A lower bound worked in full for HMgBr with Br–Mg–H at 135°, (4e, 4o)

The model geometry is linear, with these bond lengths in Å: Mg–Br 2.36; Mg–H 1.69. From there the angle Br–Mg–H is set to 135°. H is the Coulomb Hamiltonian of 4 electrons in the 4 natural orbitals of a ¹A′ CASSCF/cc-pVDZ solution, with 22 inner orbitals (17 a′, 5 a″) kept full.

Orbitals (Cs labels; outer means beyond the valence shells):
1 (a″): Br 4pπ
2 (a′): Br 4p
3 (a′), 4 (a″): outer Br d

With E_pq = Σ_σ a†_pσ a_qσ, and leaving out the constant energy of the nuclei and inner orbitals, H = Σ h_pq E_pq + ½ Σ (pq|rs)(E_pq E_rs − δ_qr E_ps). The integrals below, rounded to whole millihartrees (mEh), define this finite model, whose lower bounds say nothing about the continuum. Those not related to them by permutation symmetry are zero.
h₁₁ = −1591, h₂₂ = −1644, h₃₃ = −940, h₄₄ = −907, h₁₄ = −89, h₂₃ = −97
(11|11) = 442, (22|22) = 444, (33|33) = 432, (44|44) = 429, (11|22) = 391, (11|33) = 405, (11|44) = 412, (22|33) = 423, (22|44) = 416, (33|44) = 405
(12|12) = 28, (13|13) = 55, (14|14) = 73, (23|23) = 86, (24|24) = 71, (34|34) = 14
(11|14) = 25, (11|23) = 17, (12|13) = −10, (12|24) = 19, (12|34) = 5, (13|24) = −30, (13|34) = 2, (14|22) = 41, (14|23) = 48, (14|33) = 28, (14|44) = 32, (22|23) = 52, (23|33) = 38, (23|44) = 29, (24|34) = 3

Enclose its lowest singlet energy E by a trial state and a certificate short enough to check.

Energy bounds are rounded outwards (lower ones down, upper ones up), and floors on eigenvalues and the certificate's constant are rounded down. Gaps come from the printed energies.

The determinant Φ with occupations |2200⟩ has E₀ = 2h₁₁ + 2h₂₂ + (11|11) + (22|22) + 4(11|22) − 2(12|12) = −4076. These orthogonal functions have its spin:
E₃₂E₄₁Φ, with squared norm 4 and coupling to Φ −2(13|24) + 4(14|23) = 252
E₃₂²Φ/2, with coupling to Φ (23|23) = 86, lies −2h₂₂ + 2h₃₃ − (22|22) + (33|33) − 4(11|22) + 4(11|33) + 2(12|12) − 2(13|13) = 1398 above it
E₄₂²Φ/2, with coupling to Φ (24|24) = 71
E₄₁²Φ/2, with coupling to Φ (14|14) = 73
E₃₁²Φ/2, with coupling to Φ (13|13) = 55
On Φ and these, H − E₀ has the lower triangle [0; 252, 6084; 86, 182, 1398; 71, 50, 14, 1453; 73, 182, 0, 28, 1369; 55, 50, 28, 0, 14, 1304]. The coefficients 1, −0.04, −0.05, −0.05, −0.05, −0.04 give E ≤ −4076 − 22.9952/1.0155 ≤ −4098.64. Full CI, which is numerically exact, gives E ≤ −4100.146, so the correlation energy E₀ − E is 24.146 mEh.

On 4 electrons, H is a sum over pairs of K = (h + h′)/3 + v, where h and h′ act on the pair's two electrons and v is their repulsion. A singlet has on average 3 singlet and 3 triplet pairs. Each costs at least K's lowest eigenvalue for its spin (the D condition). The normalized pair 11 has 2×(−1591)/3 + 442 = −618.7, and 12 has (−1591 − 1644)/3 + 391 ± 28. Here are K's blocks, as rounded lower triangles, each with a floor on its eigenvalues that was proved by exact elimination.
Singlet 11, 14, 22, 23, 33, 44: [−618.7; −6.6, −347.7; 28.0, 26.9, −652.0; −14.1, −25.0, 27.8, −352.3; 55.0, 2.8, 86.0, 8.0, −194.7; 73.0, 3.3, 71.0, 4.2, 14.0, −175.7] ≥ −683.2
Singlet 12, 13, 24, 34: [−659.3; −25.3, −383.7; 30.3, 53.0, −363.3; 18.0, 0.3, −0.3, −196.7] ≥ −666.5
Triplet 12, 13, 24, 34: [−715.3; −5.3, −493.7; 7.7, −43.0, −505.3; −78.0, 3.7, −6.3, −224.7] ≥ −727.7
Triplet 14, 23: [−493.7; 35.0, −524.3] ≥ −547.3
So E ≥ −3×683.2 − 3×727.7 = −4232.7, a gap of 549% of the correlation energy.

Holes give the Q condition. The full shell has the Fock elements F₁₁ = −1591 + 442 + 2×391 − 28 + 2×405 − 55 + 2×412 − 73 = 1111, F₂₂ = −1644 + 444 + 2×391 − 28 + 2×423 − 86 + 2×416 − 71 = 1075, F₃₃ = −940 + 432 + 2×405 − 55 + 2×423 − 86 + 2×405 − 14 = 1803, F₄₄ = −907 + 429 + 2×412 − 73 + 2×416 − 71 + 2×405 − 14 = 1830, F₁₄ = 85 and F₂₃ = 92, and the energy tr(h + F) = 737. Its 4 holes have −F for h and the same repulsion, and form 3 singlet and 3 triplet pairs.
Singlet 11, 14, 22, 23, 33, 44: [−298.7; −4.7, −495.3; 28.0, 26.9, −272.7; −14.1, −25.0, 30.2, −450.3; 55.0, 2.8, 86.0, 10.4, −770.0; 73.0, 5.2, 71.0, 4.2, 14.0, −791.0] ≥ −810.7
Singlet 12, 13, 24, 34: [−309.7; −23.7, −511.3; 31.7, 53.0, −481.3; 18.0, 1.7, 1.3, −792.0] ≥ −792.7
Triplet 12, 13, 24, 34: [−365.7; −3.7, −621.3; 6.3, −43.0, −623.3; −78.0, 2.3, −4.7, −820.0] ≥ −833.1
Triplet 14, 23: [−641.3; 35.0, −622.3] ≥ −668.1
So E ≥ 737 − 3×810.7 − 3×833.1 = −4194.4, a gap of 390%.

Subtracting squares first does better. Let γ_pq = ⟨E_pq⟩ and Γ_pq,rs = Σ_στ ⟨a†_pσ a†_qτ a_sτ a_rσ⟩ = Γ_qp,sr = Γ_rs,pq in a real state, so that ⟨H⟩ = Σ h_pq γ_pq + ½ Σ (pr|qs) Γ_pq,rs. ‖B‖² is ⟨B†B⟩ summed over any spin components, P†_pq = a†_p↑a†_q↓ + a†_q↑a†_p↓ (one term if p = q), and σ_pq = a†_p σ a_q with Pauli's matrices.
s₁ = ‖P†₂₃ + 0.73P†₁₄ + 0.46P†₂₂ + 0.06P†₃₃‖² = 3.281 − 0.5329γ₁₁ − 1.2116γ₂₂ − 1.0036γ₃₃ − 0.5329γ₄₄ − 1.04γ₂₃ + 0.5329Γ₁₄,₁₄ + 0.5329Γ₁₄,₄₁ + 0.1058Γ₂₂,₂₂ + Γ₂₃,₂₃ + Γ₂₃,₃₂ + 0.0018Γ₃₃,₃₃ + 0.6716Γ₁₄,₂₂ + 1.46Γ₁₄,₂₃ + 1.46Γ₁₄,₃₂ + 0.0876Γ₁₄,₃₃ + 0.92Γ₂₂,₂₃ + 0.0276Γ₂₂,₃₃ + 0.12Γ₂₃,₃₃
s₂ = ‖P†₁₂ + 0.3P†₂₄ − 0.17P†₁₃‖² = 2.2378 − 1.0289γ₁₁ − 1.09γ₂₂ − 0.0289γ₃₃ − 0.09γ₄₄ − 0.6γ₁₄ + 0.34γ₂₃ + Γ₁₂,₁₂ + Γ₁₂,₂₁ + 0.0289Γ₁₃,₁₃ + 0.0289Γ₁₃,₃₁ + 0.09Γ₂₄,₂₄ + 0.09Γ₂₄,₄₂ − 0.34Γ₁₂,₁₃ + 0.6Γ₁₂,₂₄ − 0.34Γ₁₂,₃₁ + 0.6Γ₁₂,₄₂ − 0.102Γ₁₃,₂₄ − 0.102Γ₁₃,₄₂
s₃ = ‖σ₂₁ + 0.72σ₁₃‖² = 3γ₁₁ + 1.5552γ₃₃ − 2Γ₁₂,₁₂ − Γ₁₂,₂₁ − 1.0368Γ₁₃,₁₃ − 0.5184Γ₁₃,₃₁ − 4.32Γ₁₁,₂₃
s₄ = ‖P†₂₂ + 0.51P†₁₁ + 0.09P†₃₃ + 0.09P†₄₄‖² = 1.2763 − 0.2601γ₁₁ − γ₂₂ − 0.0081γ₃₃ − 0.0081γ₄₄ + 0.13005Γ₁₁,₁₁ + 0.5Γ₂₂,₂₂ + 0.00405Γ₃₃,₃₃ + 0.00405Γ₄₄,₄₄ + 0.51Γ₁₁,₂₂ + 0.0459Γ₁₁,₃₃ + 0.0459Γ₁₁,₄₄ + 0.09Γ₂₂,₃₃ + 0.09Γ₂₂,₄₄ + 0.0081Γ₃₃,₄₄
s₅ = ‖E₂₃ + 0.99E₁₄ + 0.14E₃₂ + 0.13E₄₁‖² = 0.0169γ₁₁ + 0.0196γ₂₂ + γ₃₃ + 0.9801γ₄₄ + 0.997Γ₁₄,₄₁ + 1.0196Γ₂₃,₃₂ + 0.2574Γ₁₁,₄₄ + 0.5372Γ₁₂,₄₃ + 2.0164Γ₁₃,₄₂ + 0.28Γ₂₂,₃₃
s₆ = ‖E₂₄ − 0.93E₁₃ + 0.1E₄₂ − 0.09E₃₁‖² = 0.0081γ₁₁ + 0.01γ₂₂ + 0.8649γ₃₃ + γ₄₄ + 0.873Γ₁₃,₃₁ + 1.01Γ₂₄,₄₂ + 0.1674Γ₁₁,₃₃ − 0.366Γ₁₂,₃₄ − 1.878Γ₁₄,₃₂ + 0.2Γ₂₂,₄₄
s₇ = ‖P†₁₁ − 0.51P†₂₂ + 0.02P†₄₄ + 0.01P†₃₃‖² = 1.2606 − γ₁₁ − 0.2601γ₂₂ − 0.0001γ₃₃ − 0.0004γ₄₄ + 0.5Γ₁₁,₁₁ + 0.13005Γ₂₂,₂₂ + 0.00005Γ₃₃,₃₃ + 0.0002Γ₄₄,₄₄ − 0.51Γ₁₁,₂₂ + 0.01Γ₁₁,₃₃ + 0.02Γ₁₁,₄₄ − 0.0051Γ₂₂,₃₃ − 0.0102Γ₂₂,₄₄ + 0.0002Γ₃₃,₄₄
s₈ = ‖P†₂₄ − 0.64P†₁₃ − 0.41P†₁₂‖² = 3.1554 − 0.5777γ₁₁ − 1.1681γ₂₂ − 0.4096γ₃₃ − γ₄₄ + 0.82γ₁₄ − 0.5248γ₂₃ + 0.1681Γ₁₂,₁₂ + 0.1681Γ₁₂,₂₁ + 0.4096Γ₁₃,₁₃ + 0.4096Γ₁₃,₃₁ + Γ₂₄,₂₄ + Γ₂₄,₄₂ + 0.5248Γ₁₂,₁₃ − 0.82Γ₁₂,₂₄ + 0.5248Γ₁₂,₃₁ − 0.82Γ₁₂,₄₂ − 1.28Γ₁₃,₂₄ − 1.28Γ₁₃,₄₂

In ⟨H⟩ − 57s₁ − 122.4s₂ − 5.3s₃ − 232.2s₄ − 172s₅ − 171s₆ − 181s₇ − 45.6s₈, these coefficients change:
constant: −3.281×57 − 2.2378×122.4 − 1.2763×232.2 − 1.2606×181 − 3.1554×45.6 ≥ −1129.34
γ₁₁: −1591 + 0.5329×57 + 1.0289×122.4 − 3×5.3 + 0.2601×232.2 − 0.0169×172 − 0.0081×171 + 181 + 0.5777×45.6 ≈ −1187.14
γ₂₂: −1644 + 1.2116×57 + 1.09×122.4 + 232.2 − 0.0196×172 − 0.01×171 + 0.2601×181 + 1.1681×45.6 ≈ −1114.06
γ₃₃: −940 + 1.0036×57 + 0.0289×122.4 − 1.5552×5.3 + 0.0081×232.2 − 172 − 0.8649×171 + 0.0001×181 + 0.4096×45.6 ≈ −1186.82
γ₄₄: −907 + 0.5329×57 + 0.09×122.4 + 0.0081×232.2 − 0.9801×172 − 171 + 0.0004×181 + 45.6 ≈ −1157.63
γ₁₄: −178 + 0.6×122.4 − 0.82×45.6 ≈ −141.95
γ₂₃: −194 + 1.04×57 − 0.34×122.4 + 0.5248×45.6 ≈ −152.41
Γ₁₁,₁₁: 221 − 0.13005×232.2 − 0.5×181 ≈ 100.3
Γ₁₂,₁₂: 391 − 122.4 + 2×5.3 − 0.1681×45.6 ≈ 271.53
Γ₁₂,₂₁: 28 − 122.4 + 5.3 − 0.1681×45.6 ≈ −96.77
Γ₁₃,₁₃: 405 − 0.0289×122.4 + 1.0368×5.3 − 0.4096×45.6 ≈ 388.28
Γ₁₃,₃₁: 55 − 0.0289×122.4 + 0.5184×5.3 − 0.873×171 − 0.4096×45.6 ≈ −113.75
Γ₁₄,₁₄: 412 − 0.5329×57 ≈ 381.62
Γ₁₄,₄₁: 73 − 0.5329×57 − 0.997×172 ≈ −128.86
Γ₂₂,₂₂: 222 − 0.1058×57 − 0.5×232.2 − 0.13005×181 ≈ 76.33
Γ₂₃,₂₃: 423 − 57 = 366
Γ₂₃,₃₂: 86 − 57 − 1.0196×172 ≈ −146.37
Γ₂₄,₂₄: 416 − 0.09×122.4 − 45.6 ≈ 359.38
Γ₂₄,₄₂: 71 − 0.09×122.4 − 1.01×171 − 45.6 ≈ −158.33
Γ₃₃,₃₃: 216 − 0.0018×57 − 0.00405×232.2 − 0.00005×181 ≈ 214.95
Γ₄₄,₄₄: 214.5 − 0.00405×232.2 − 0.0002×181 ≈ 213.52
Γ₁₁,₂₂: 28 − 0.51×232.2 + 0.51×181 ≈ 1.89
Γ₁₁,₂₃: −20 + 4.32×5.3 ≈ 2.9
Γ₁₁,₃₃: 55 − 0.0459×232.2 − 0.1674×171 − 0.01×181 ≈ 13.91
Γ₁₁,₄₄: 73 − 0.0459×232.2 − 0.2574×172 − 0.02×181 ≈ 14.45
Γ₁₂,₁₃: 34 + 0.34×122.4 − 0.5248×45.6 ≈ 51.69
Γ₁₂,₂₄: 38 − 0.6×122.4 + 0.82×45.6 ≈ 1.95
Γ₁₂,₃₁: −20 + 0.34×122.4 − 0.5248×45.6 ≈ −2.31
Γ₁₂,₃₄: −60 + 0.366×171 ≈ 2.59
Γ₁₂,₄₂: 82 − 0.6×122.4 + 0.82×45.6 ≈ 45.95
Γ₁₂,₄₃: 96 − 0.5372×172 ≈ 3.6
Γ₁₃,₂₄: 10 + 0.102×122.4 + 1.28×45.6 ≈ 80.85
Γ₁₃,₄₂: 96 + 0.102×122.4 − 2.0164×172 + 1.28×45.6 ≈ −179.97
Γ₁₄,₂₂: 38 − 0.6716×57 ≈ −0.28
Γ₁₄,₂₃: 10 − 1.46×57 = −73.22
Γ₁₄,₃₂: −60 − 1.46×57 + 1.878×171 ≈ 177.92
Γ₁₄,₃₃: 4 − 0.0876×57 ≈ −0.99
Γ₂₂,₂₃: 104 − 0.92×57 = 51.56
Γ₂₂,₃₃: 86 − 0.0276×57 − 0.09×232.2 − 0.28×172 + 0.0051×181 ≈ 16.29
Γ₂₂,₄₄: 71 − 0.09×232.2 − 0.2×171 + 0.0102×181 ≈ 17.75
Γ₂₃,₃₃: 76 − 0.12×57 = 69.16
Γ₃₃,₄₄: 14 − 0.0081×232.2 − 0.0002×181 ≈ 12.08
Sharing each, unrounded, among its equal moments gives new integrals, and a new K.
Singlet 11, 14, 22, 23, 33, 44: [−590.82; 1.90, −528.83; 1.89, −0.20, −590.05; 2.05, 52.35, 0.54, −547.33; 13.91, −0.70, 16.29, 12.98, −361.32; 14.45, 11.80, 17.75, 4.24, 12.08, −344.71] ≥ −592.45
Singlet 12, 13, 24, 34: [−592.30; −0.72, −516.79; 0.29, −49.56, −556.17; 3.09, 6.34, 6.60, −362.48] ≥ −592.39
Triplet 12, 13, 24, 34: [−398.77; 1.60, −289.29; 1.66, 130.41, −239.52; −0.51, −2.34, 0.60, −390.48] ≥ −398.83
Triplet 14, 23: [−271.11; −125.57, −254.59] ≥ −388.70
So E ≥ −1129.34 − 3×592.45 − 3×398.83 = −4103.18, a gap of 13%, and with the short trial state −4103.18 ≤ E ≤ −4098.64.

What each square buys, with the weights optimized afresh each time:
square | E ≥ with those up to it | E ≥ with all but it
s₁ | −4203.8 | −4122.9
s₂ | −4189.1 | −4153.9
s₃ | −4176.9 | −4112.7
s₄ | −4162.9 | −4158.5
s₅ | −4148.1 | −4149.7
s₆ | −4131.8 | −4134.8
s₇ | −4119.4 | −4131.8
s₈ | −4103.0 | −4119.4

A semidefinite program over all squares of aa, a†a† and a†a (DQG) certifies −4100.530 (a gap of 1.6%, in 0.06 s). Adding T1 and T2′, the sums of two squares of cubic operators whose three-electron terms cancel, gives −4100.152 (a gap of 0.025%, in 0.1 s).